Three-spin clusters in a Heisenberg magnet on an open chain of six sites

Site i has spin sᵢ and spin vector Sᵢ (ħ = 1). Enclose the lowest eigenvalue E₀ of
  (a) H = S₁·S₂ + S₂·S₃ + 4S₃·S₄ + S₄·S₅ + S₅·S₆, with all spins 1/2
  (b) H = S₁·S₂ + S₂·S₃ + 2S₃·S₄ + S₄·S₅ + S₅·S₆, with all spins 1/2
  (c) H = −S₁·S₂ + 2S₂·S₃ + 2S₃·S₄ + 2S₄·S₅ − S₅·S₆, with all spins 1/2

Bounds are rounded outwards (lower ones down, upper ones up). Percentages come from the rounded numbers as printed.

(a) Giving each term its own lowest eigenvalue, E₀ ≥ −6. On the doublets of three spins ½, the swaps 2Sᵢ·Sⱼ + ½ act as reflections in mirrors 60° apart. So a cluster with couplings u, v, w has the levels −(u + v + w)/4 ± R/2, with R² = u² + v² + w² − uv − uw − vw, and a quartet at (u + v + w)/4. Split H into these parts:
  S₁·S₂ + (1/3)S₂·S₃ has R² = 1 + 1/9 − 1/3 = 7/9, minimum −1/3 − √7/6
  (2/3)S₂·S₃ + 2S₃·S₄ has R² = 4/9 + 4 − 4/3 = 28/9, minimum −2/3 − √7/3
  2S₃·S₄ + (2/3)S₄·S₅ has R² = 4 + 4/9 − 4/3 = 28/9, minimum −2/3 − √7/3
  (1/3)S₄·S₅ + S₅·S₆ has R² = 1/9 + 1 − 1/3 = 7/9, minimum −1/3 − √7/6
The shared terms add up: 1/3 + 2/3 = 1 for S₂·S₃; 2 + 2 = 4 for S₃·S₄; 2/3 + 1/3 = 1 for S₄·S₅. So E₀ ≥ −2 − √7 ≥ −4.6458.

For an upper bound, take 5a + b, where a = (1,2)(3,4)(5,6), b = (1,6)(2,3)(4,5) are products of singlets (↑↓ − ↓↑)/√2. Between two of them, Sᵢ·Sⱼ is −3/4 or 3/4 times the overlap if their bonds link i to j in an odd or even number of steps, and otherwise 0. So
  ⟨a|H|a⟩ = (3/4)(−1 − 4 − 1) = −9/2
  ⟨a|b⟩ = 1/4, ⟨a|H|b⟩ = (3/16)(−1 − 1 − 4 − 1 − 1) = −3/2
  ⟨b|H|b⟩ = (3/4)(−1 − 1) = −3/2
and ⟨H⟩ = [25·(−9/2) + 10·(−3/2) − 3/2]/[25 + 10·(1/4) + 1] = −86/19 ≤ −4.5263.

Hence −4.6458 ≤ E₀ ≤ −4.5263, a gap of 2.6% of the trial energy's depth below the spectrum's mean (at 0). Numerically (uncertified) E₀ ≈ −4.5842, so the lower bound has 52% of the slack.

(b) Term by term, E₀ ≥ −9/2. Split H into these parts:
  S₁·S₂ + (1/2)S₂·S₃ has R² = 1 + 1/4 − 1/2 = 3/4, minimum −3/8 − √3/4
  (1/2)S₂·S₃ + S₃·S₄ has R² = 1/4 + 1 − 1/2 = 3/4, minimum −3/8 − √3/4
  S₃·S₄ + (1/2)S₄·S₅ has R² = 3/4, minimum −3/8 − √3/4
  (1/2)S₄·S₅ + S₅·S₆ has R² = 3/4, minimum −3/8 − √3/4
Here 1/2 + 1/2 = 1 for S₂·S₃, S₄·S₅; 1 + 1 = 2 for S₃·S₄. So E₀ ≥ −3/2 − √3 ≥ −3.2321.

For an upper bound, take −a + 4b − c, where a = (1,2)(3,6)(4,5), b = (1,2)(3,4)(5,6), c = (1,4)(2,3)(5,6). So
  ⟨a|H|a⟩ = (3/4)(−1 − 1) = −3/2
  ⟨a|b⟩ = −1/2, ⟨a|H|b⟩ = (−3/8)(−1 − 2 − 1 − 1) = 15/8
  ⟨a|c⟩ = 1/4, ⟨a|H|c⟩ = (3/16)(−1 − 1 − 2 − 1 − 1) = −9/8
  ⟨b|H|b⟩ = (3/4)(−1 − 2 − 1) = −3
  ⟨b|c⟩ = −1/2, ⟨b|H|c⟩ = (−3/8)(−1 − 1 − 2 − 1) = 15/8
  ⟨c|H|c⟩ = (3/4)(−1 − 1) = −3/2
and ⟨H⟩ = [−3/2 − 8·(15/8) + 2·(−9/8) + 16·(−3) − 8·(15/8) − 3/2]/[1 − 8·(−1/2) + 2·(1/4) + 16 − 8·(−1/2) + 1] = −333/106 ≤ −3.1415.

Hence −3.2321 ≤ E₀ ≤ −3.1415, a gap of 2.9% of the trial energy's depth below the spectrum's mean (at 0). Numerically E₀ ≈ −3.1511, so the lower bound has 89% of the slack.

(c) Term by term, E₀ ≥ −5. Split H into these parts:
  −S₁·S₂ + (1/2)S₂·S₃ has R² = 1 + 1/4 + 1/2 = 7/4, minimum 1/8 − √7/4
  (3/2)S₂·S₃ + S₃·S₄ has R² = 9/4 + 1 − 3/2 = 7/4, minimum −5/8 − √7/4
  S₃·S₄ + (3/2)S₄·S₅ has R² = 1 + 9/4 − 3/2 = 7/4, minimum −5/8 − √7/4
  (1/2)S₄·S₅ − S₅·S₆ has R² = 1/4 + 1 + 1/2 = 7/4, minimum 1/8 − √7/4
Here 1/2 + 3/2 = 2 for S₂·S₃; 1 + 1 = 2 for S₃·S₄; 3/2 + 1/2 = 2 for S₄·S₅. So E₀ ≥ −1 − √7 ≥ −3.6458.

For an upper bound, take 4a − 2b + c, where a = (1,6)(2,3)(4,5), b = (1,5)(2,6)(3,4), c = (1,3)(2,5)(4,6). So
  ⟨a|H|a⟩ = (3/4)(−2 − 2) = −3
  ⟨a|b⟩ = −1/4, ⟨a|H|b⟩ = (−3/16)(−1 − 2 − 2 − 2 − 1) = 3/2
  ⟨a|c⟩ = 1/4, ⟨a|H|c⟩ = (3/16)(−1 − 2 − 2 − 2 − 1) = −3/2
  ⟨b|H|b⟩ = (3/4)(−2) = −3/2
  ⟨b|c⟩ = −1/4, ⟨b|H|c⟩ = (−3/16)(−1 − 2 − 2 − 2 − 1) = 3/2
  ⟨c|H|c⟩ = (3/4)(0) = 0
and ⟨H⟩ = [16·(−3) − 16·(3/2) + 8·(−3/2) + 4·(−3/2) − 4·(3/2)]/[16 − 16·(−1/4) + 8·(1/4) + 4 − 4·(−1/4) + 1] = −24/7 ≤ −3.4285.

Hence −3.6458 ≤ E₀ ≤ −3.4285, a gap of 6.3% of the trial energy's depth below the spectrum's mean (at 0). Numerically E₀ ≈ −3.4495, so the lower bound has 90% of the slack.